Choosing moments to bound the energy of a six-site cluster with 12 bonds in the attractive Hubbard model

The six sites have one orbital each, and the 12 bonds are 1–2–3–4, 1–3, 1–4, 1–5, 1–6, 2–4, 2–5, 2–6, 3–5 and 3–6. The Hamiltonian is H = −Σ tᵢⱼhᵢⱼ + U Σ nᵢ↑nᵢ↓, where hᵢⱼ = Σσ (c†ᵢσ cⱼσ + h.c.) hops along a bond. The hopping tᵢⱼ is 1.5 on 1–4, 1–5, 1–6, 2–4, 2–5, 2–6, 3–4, 3–5 and 3–6, and 1 on the other bonds, with U = −4.

E₀ is the lowest energy of this finite lattice model with five electrons. Which of nine families of constraints raise a lower bound on it most cheaply?

Bounds are rounded outwards (lower ones down, upper ones up). Unless stated otherwise, gaps and percentages come from the printed numbers.

The one-electron levels are −5.610, 0 (twice), 1 (twice) and 3.610, so five free electrons leave an open shell, with three in the two orbitals at 0, at a total of −11.22. With the interaction, the best determinant found gives E₀ ≤ −16.5058, and a Lanczos vector of spin 1/2 over 300 determinants gives E₀ ≤ −16.7971. Their difference, 0.2913, serves as the correlation energy.

A ground state chosen with total Sᶻ = ½ makes the matrix ⟨A†B⟩ positive semidefinite for A, B in any list of operators, and has ⟨A†(Σnᵢ − 5)⟩ = ⟨A†(Sᶻ − ½)⟩ = 0, so the least ⟨H⟩ under these conditions is a lower bound. The first list has 1, cᵢσ, nᵢ, nᵢ↑nᵢ↓, cᵢ↑cᵢ↓, the spins Sᵢ and their adjoints. Operators that lead to an impossible sector are set to annihilate the state. Averaging over the 36 permutations of the sites that preserve H leaves 39 unknown moments, and the bound is −19.2196, which up to rounding is the free value plus U for two pairs. No state has the optimal moments found. They make site 1 empty, single and double with probabilities p₀ = 0.797, p₁ = 0.000 and p₂ = 0.203, for which Cauchy–Schwarz limits √(⟨h₁₂⟩² + ⟨h₁₃⟩² + ⟨h₁₄⟩² + ⟨h₁₅⟩² + ⟨h₁₆⟩²) to √(8p₁)(√p₀ + √p₂) = 0.00, yet they have √(0.811² + 0.811² + 0.651² + 0.651² + 0.651²) = 1.61.

At site 4 the equations of motion are
  [c₄↑, H] = −1.5c₁↑ − 1.5c₂↑ − 1.5c₃↑ − 4n₄↓c₄↑,
  [n₄↓c₄↑, H] = −4n₄↓c₄↑ − 1.5(n₄↓c₁↑ − S⁻₄c₁↓ + c†₁↓c₄↑c₄↓) − 1.5(n₄↓c₂↑ − S⁻₄c₂↓ + c†₂↓c₄↑c₄↓) − 1.5(n₄↓c₃↑ − S⁻₄c₃↓ + c†₃↓c₄↑c₄↓).
They suggest some of these nine candidates, each taken together with adjoints, spin-rotated images and i ↔ j:
- Hubbard operators: nᵢ↓cᵢ↑ on the 6 sites
- bond hops: c†ᵢσ cⱼσ′ on the 12 bonds
- spin-dressed electrons: Sᶻᵢcⱼ↑ + S⁻ᵢcⱼ↓ on the 12 bonds
- pair-dressed holes: c†ⱼ↓cᵢ↑cᵢ↓ on the 12 bonds
- exchange operators: Sᵢ·Sⱼ on the 12 bonds
- distant charge dressings: nᵢcₖ↑ on the 3 pairs i, k two bonds apart
- distant pair dressings: c†ₖ↓cᵢ↑cᵢ↓ on the 3 pairs i, k two bonds apart
- four-site density matrices: ρ ⪰ 0 on the 15 connected sets of four
- stationarity conditions: ⟨[H, A†B]⟩ = 0, true of any eigenstate, for A and B of the form cᵢ↑ or nᵢ↓cᵢ↑

Each round tries every candidate left. The table gives the share of the remaining gap that it closes, and in brackets the moments that it adds. Of those that close at least 2% and a third of the round's largest share, the best per added moment is kept. A row ends when its family is kept. We stop after six rounds. Figures for sets whose bounds aren't printed use unrounded values.

candidate | round 1 | round 2 | round 3 | round 4 | round 5 | round 6
Hubbard operators | 84% (14)
bond hops | 64% (54) | 53% (48)
spin-dressed electrons | 46% (58) | 24% (56) | 29% (38) | 32% (38) | 56% (51)
pair-dressed holes | 0% (47) | 41% (53) | 49% (34) | 44% (32)
exchange operators | 0% (15) | 0% (15) | <0.1% (31) | 0% (31) | 0% (31) | 4% (13)
distant charge dressings | 0% (14) | 14% (12) | 9% (10) | 14% (10) | 11% (18) | 19% (27)
distant pair dressings | 0% (11) | 23% (13) | 3% (13) | 19% (11) | 28% (19) | 49% (21)
four-site density matrices | 79% (1506) | 88% (1492) | 90% (1444) | 92% (1440) | 95% (1408) | 97% (1357)
stationarity conditions | 0% (12) | 1% (10) | 32% (4)

round | added | moments | largest block | seconds for the kept set | E₀ ≥ | gap/correlation energy
1 | Hubbard operators | 53 | 11 | 0.06 | −17.1927 | 136%
2 | bond hops | 101 | 33 | 0.1 | −16.9813 | 63%
3 | stationarity conditions | 105 | 33 | 0.1 | −16.9219 | 43%
4 | pair-dressed holes | 137 | 33 | 0.2 | −16.8673 | 24%
5 | spin-dressed electrons | 188 | 33 | 0.4 | −16.8280 | 11%
6 | distant pair dressings | 209 | 33 | 0.6 | −16.8129 | 5.4%

The pair-dressed holes work together with the Hubbard operators: they raise the bound by under 0.001 in round 1, but by 0.162 in round 2. Once the Hubbard operators are in, the gain from four-site density matrices falls from 1.902 to 0.347. Leaving one family out of the final set multiplies its gap by 17 (Hubbard operators), 3.3 (bond hops), 1.36 (stationarity conditions), 4.7 (pair-dressed holes), 3.2 (spin-dressed electrons) and 1.96 (distant pair dressings).

Here are some uncertified moments of the optima found, beside the symmetry-averaged trial state's. Some spin correlations are left out.

moment | round 1 | round 2 | round 6 | trial state
⟨n₁⟩ | 0.543 | 0.433 | 0.369 | 0.363
⟨n₄⟩ | 1.124 | 1.234 | 1.298 | 1.304
⟨n₁↑n₁↓⟩ | 0.159 | 0.082 | 0.053 | 0.050
⟨n₄↑n₄↓⟩ | 0.410 | 0.459 | 0.462 | 0.462
⟨h₁₂⟩ | 0.596 | 0.676 | 0.703 | 0.709
⟨h₁₄⟩ | 0.636 | 0.627 | 0.632 | 0.631
⟨S₁·S₂⟩ | – | – | −0.038 | −0.040
⟨S₁·S₄⟩ | – | – | −0.029 | −0.029

The mean occupations per one-electron orbital, each rounded on its own, are:

level | round 1 | round 2 | round 6 | trial state
−5.610 | 1.970 | 1.962 | 1.957 | 1.957
0.000 | 1.244 | 1.378 | 1.462 | 1.469
1.000 | 0.245 | 0.095 | 0.018 | 0.008
3.610 | 0.052 | 0.092 | 0.084 | 0.088

With the multipliers checked in interval arithmetic, the families kept give −16.8129 ≤ E₀ ≤ −16.7971. For other values of U, here is the bracket with the first list and Hubbard operators, and the share of it that one more family closes.

U | −8 | −2 | 1 | 2 | 4 | 8 | 16
E₀ ≤ | −23.382 | −13.856 | −10.034 | −9.096 | −8.228 | −7.019 | −5.743
E₀ ≥ | −24.345 | −13.977 | −10.128 | −9.731 | −9.239 | −8.466 | −7.526
bond hops | 42% | 57% | 37% | 34% | 45% | 46% | 42%
spin-dressed electrons | 14% | 38% | 62% | 66% | 82% | 82% | 75%
pair-dressed holes | 36% | 34% | 9% | 4% | 5% | 6% | 7%
exchange operators | 0% | 0% | 0% | 0% | 0% | 0% | 0%
distant charge dressings | 18% | 16% | 25% | 7% | 12% | 12% | 13%
distant pair dressings | 23% | 16% | 5% | 5% | 6% | 5% | 5%
four-site density matrices | 83% | 90% | 94% | 82% | 86% | 87% | 85%
stationarity conditions | 2% | 0.5% | 1% | 0.3% | 0.3% | 0.2% | 0.2%